Do the charges −1, −1.05 and 1.1 bind at masses 1, 0.9 and 1/4?

In the 3D continuum (ħ = 1), three particles with masses 1, 0.9 and 1/4 and charges −1, −1.05 and 1.1 have
H = p₁²/2 + 5p₂²/9 + 2p₃² + 1.05/r₁₂ − 1.1/r₁₃ − 1.155/r₂₃.
E is the bottom of the spectrum at zero total momentum.

Final and intermediate bounds are rounded outwards (lower ones down, upper ones up), with their coefficients rounded in the safe direction. Percentages come from the printed numbers.

1. The threshold. The atom 13 has reduced mass 0.2 and energy −0.121 and the atom 23 has reduced mass 9/46 and energy −480249/3680000, so binding means E < −480249/3680000 ≈ −0.13050. Far away, particle 1 feels −1/(20r), which guarantees some binding but not how much.

2. One exponential. Any state's mean energy bounds E from above. Put r₁₂ = x + y, r₁₃ = x + z, r₂₃ = y + z, with volume r₁₂r₁₃r₂₃ dx dy dz. For the weight exp(−αx − βy − γz), let Π = αβγ. In units of 1/Π³, the overlap (the integral of 1) is 2(α + β + γ)(αβ + αγ + βγ) − 4Π, and the integral of 1/r₁₂ is 2α²β² + (α + β + γ)Π. By parts, ψ = e^(−F) has ⟨p²⟩ = ⟨∇²F⟩/2. Between two exponentials with exponents a, b and a′, b′ at a particle, its p² gives (a + b)(a′ + b′) − (ab′ + a′b)(1 − cos θ), with θ the angle there, and the integral of 1 − cos θ₁ is 4α²(β + γ). Take ψ = exp(−r₁₂/2 − r₁₃/2 − 7r₂₃).
ψ² has (α, β, γ) = (2, 15, 15), Π = 450 and overlap 2·32·285 − 4·450 = 16440. 1/r₁₂ gives 2·30² + 14400 = 16200, 1/r₁₃ gives 2·30² + 14400 = 16200 and 1/r₂₃ gives 2·225² + 14400 = 115650.
Then p₁² gives (1/2)·16200 + (1/2)·16200 = 16200, p₂² gives (1/2)·16200 + 7·115650 = 817650 and p₃² gives (1/2)·16200 + 7·115650 = 817650. The kinetic energy is (1/2)·16200 + (5/9)·817650 + 2·817650 = 2097650 and the net attraction is −1.05·16200 + 1.1·16200 + 1.155·115650 = 537543/4.
Multiplying the exponents by λ gives ⟨H⟩ ≤ 127.595λ² − 8.17431λ. At λ ≈ 0.03203, E ≤ −8.17431²/(4·127.595) ≤ −0.13092. That is 0.32% below −480249/3680000.

3. Two exponentials. Take ψ = φ + 0.8χ, with φ = exp(−7r₁₃ − 3r₂₃) and χ = exp(−r₁₂ − r₁₃ − 7r₂₃).
φ² has (α, β, γ) = (14, 6, 20), Π = 1680 and overlap 2·40·484 − 4·1680 = 32000. 1/r₁₂ gives 2·84² + 67200 = 81312, 1/r₁₃ gives 2·280² + 67200 = 224000 and 1/r₂₃ gives 2·120² + 67200 = 96000.
Then p₁² gives 7·224000 = 1568000, p₂² gives 3·96000 = 288000 and p₃² gives 7·224000 + 3·96000 = 1856000. The kinetic energy is (1/2)·1568000 + (5/9)·288000 + 2·1856000 = 4656000 and the net attraction is −1.05·81312 + 1.1·224000 + 1.155·96000 = 271902.4.
φχ has (α, β, γ) = (9, 11, 18), Π = 1782 and overlap 2·38·459 − 4·1782 = 27756. 1/r₁₂ gives 2·99² + 67716 = 87318, 1/r₁₃ gives 2·162² + 67716 = 120204 and 1/r₂₃ gives 2·198² + 67716 = 146124. The three 1 − cos θ give 9396, 13068 and 25920.
Then p₁² gives 14·27756 − 7·9396 = 322812, p₂² gives 24·27756 − 3·13068 = 626940 and p₃² gives 80·27756 − 52·25920 = 872640. The kinetic energy is (1/2)·322812 + (5/9)·626940 + 2·872640 = 2254986 and the net attraction is −1.05·87318 + 1.1·120204 + 1.155·146124 = 209313.72.
χ² has (α, β, γ) = (4, 16, 16), Π = 1024 and overlap 2·36·384 − 4·1024 = 23552. 1/r₁₂ gives 2·64² + 36864 = 45056, 1/r₁₃ gives 2·64² + 36864 = 45056 and 1/r₂₃ gives 2·256² + 36864 = 167936.
Then p₁² gives 45056 + 45056 = 90112, p₂² gives 45056 + 7·167936 = 1220608 and p₃² gives 45056 + 7·167936 = 1220608. The kinetic energy is (1/2)·90112 + (5/9)·1220608 + 2·1220608 = 28479488/9 and the net attraction is −1.05·45056 + 1.1·45056 + 1.155·167936 = 196218.88.
Relative to φ², the other two have the weights 1.6·(280/297)³ ≈ 1.340679 and 0.64·(105/64)³ ≈ 2.826233. The sums are about 135775.3 for the norm, 16622510 for the kinetic energy and 1107085 for the attraction.
Multiplying the exponents by λ gives ⟨H⟩ ≤ 122.427λ² − 8.15380λ. At λ ≈ 0.03330, E ≤ −8.15380²/(4·122.427) ≤ −0.13576.

Result: E ≤ −0.13576. The system is bound by at least 0.13576 − 480249/3680000 ≥ 0.00525, or about 4.0% of the atom's binding energy. A large basis gives −0.14168 (uncertified), so the proof finds about 47% of the binding.
Step 3's state has ⟨1/r₁₂⟩ ≤ 0.0799, ⟨1/r₁₃⟩ ≈ 0.126 and ⟨1/r₂₃⟩ ≈ 0.188. So it stays below −480249/3680000 while the coefficient of 1/r₁₂ is under 1.05 + 0.00525/0.0799 ≥ 1.115.

Second case. Three particles with masses 1, 0.9 and 1/4 and charges −1, −1.1 and 1.1 have
H = p₁²/2 + 5p₂²/9 + 2p₃² + 1.1/r₁₂ − 1.1/r₁₃ − 1.21/r₂₃.

1. The threshold. The atom 13 has reduced mass 0.2 and energy −0.121 and the atom 23 has reduced mass 9/46 and energy −131769/920000, so binding means E < −131769/920000 ≈ −0.14323.

2. One exponential. Take ψ = exp(−r₁₂/2 − 13r₂₃/2).
ψ² has (α, β, γ) = (1, 14, 13), Π = 182 and overlap 2·28·209 − 4·182 = 10976. 1/r₁₂ gives 2·14² + 5096 = 5488, 1/r₁₃ gives 2·13² + 5096 = 5434 and 1/r₂₃ gives 2·182² + 5096 = 71344.
Then p₁² gives (1/2)·5488 = 2744, p₂² gives (1/2)·5488 + (13/2)·71344 = 466480 and p₃² gives (13/2)·71344 = 463736. The kinetic energy is (1/2)·2744 + (5/9)·466480 + 2·463736 = 10691996/9 and the net attraction is −1.1·5488 + 1.1·5434 + 1.21·71344 = 86266.84.
Multiplying the exponents by λ gives ⟨H⟩ ≤ 108.237λ² − 7.85958λ. At λ ≈ 0.03631, E ≤ −7.85958²/(4·108.237) ≤ −0.14267. That is 0.39% above −131769/920000.

3. Two exponentials. Take ψ = φ + 0.9χ, with φ = exp(−10r₁₃ − 4r₂₃) and χ = exp(−r₁₂ − r₁₃ − 10r₂₃).
φ² has (α, β, γ) = (20, 8, 28), Π = 4480 and overlap 2·56·944 − 4·4480 = 87808. 1/r₁₂ gives 2·160² + 250880 = 302080, 1/r₁₃ gives 2·560² + 250880 = 878080 and 1/r₂₃ gives 2·224² + 250880 = 351232.
Then p₁² gives 10·878080 = 8780800, p₂² gives 4·351232 = 1404928 and p₃² gives 10·878080 + 4·351232 = 10185728. The kinetic energy is (1/2)·8780800 + (5/9)·1404928 + 2·10185728 = 229881344/9 and the net attraction is −1.1·302080 + 1.1·878080 + 1.21·351232 = 1058590.72.
φχ has (α, β, γ) = (12, 15, 25), Π = 4500 and overlap 2·52·855 − 4·4500 = 70920. 1/r₁₂ gives 2·180² + 234000 = 298800, 1/r₁₃ gives 2·300² + 234000 = 414000 and 1/r₂₃ gives 2·375² + 234000 = 515250. The three 1 − cos θ give 23040, 33300 and 67500.
Then p₁² gives 20·70920 − 10·23040 = 1188000, p₂² gives 44·70920 − 4·33300 = 2987280 and p₃² gives 154·70920 − 104·67500 = 3901680. The kinetic energy is (1/2)·1188000 + (5/9)·2987280 + 2·3901680 = 10056960 and the net attraction is −1.1·298800 + 1.1·414000 + 1.21·515250 = 1500345/2.
χ² has (α, β, γ) = (4, 22, 22), Π = 1936 and overlap 2·48·660 − 4·1936 = 55616. 1/r₁₂ gives 2·88² + 92928 = 108416, 1/r₁₃ gives 2·88² + 92928 = 108416 and 1/r₂₃ gives 2·484² + 92928 = 561440.
Then p₁² gives 108416 + 108416 = 216832, p₂² gives 108416 + 10·561440 = 5722816 and p₃² gives 108416 + 10·561440 = 5722816. The kinetic energy is (1/2)·216832 + (5/9)·5722816 + 2·5722816 = 132600512/9 and the net attraction is −1.1·108416 + 1.1·108416 + 1.21·561440 = 679342.4.
Relative to φ², the other two have the weights 1.8·(224/225)³ ≈ 1.776107 and 0.81·(280/121)³ ≈ 10.03698. The sums are about 771986 for the norm, 191283000 for the kinetic energy and 9209520 for the attraction.
Multiplying the exponents by λ gives ⟨H⟩ ≤ 247.781λ² − 11.9296λ. At λ ≈ 0.02407, E ≤ −11.9296²/(4·247.781) ≤ −0.14358.

Result: E ≤ −0.14358. The system is bound by at least 0.14358 − 131769/920000 ≥ 0.00035, or about 0.24% of the atom's binding energy, which step 2's state missed. A large basis gives −0.14783 (uncertified), so the proof finds about 7.6% of the binding.
Step 3's state has ⟨1/r₁₂⟩ ≤ 0.0600, ⟨1/r₁₃⟩ ≈ 0.0842 and ⟨1/r₂₃⟩ ≈ 0.215. So it stays below −131769/920000 while the coefficient of 1/r₁₂ is under 1.1 + 0.00035/0.0600 ≥ 1.1058.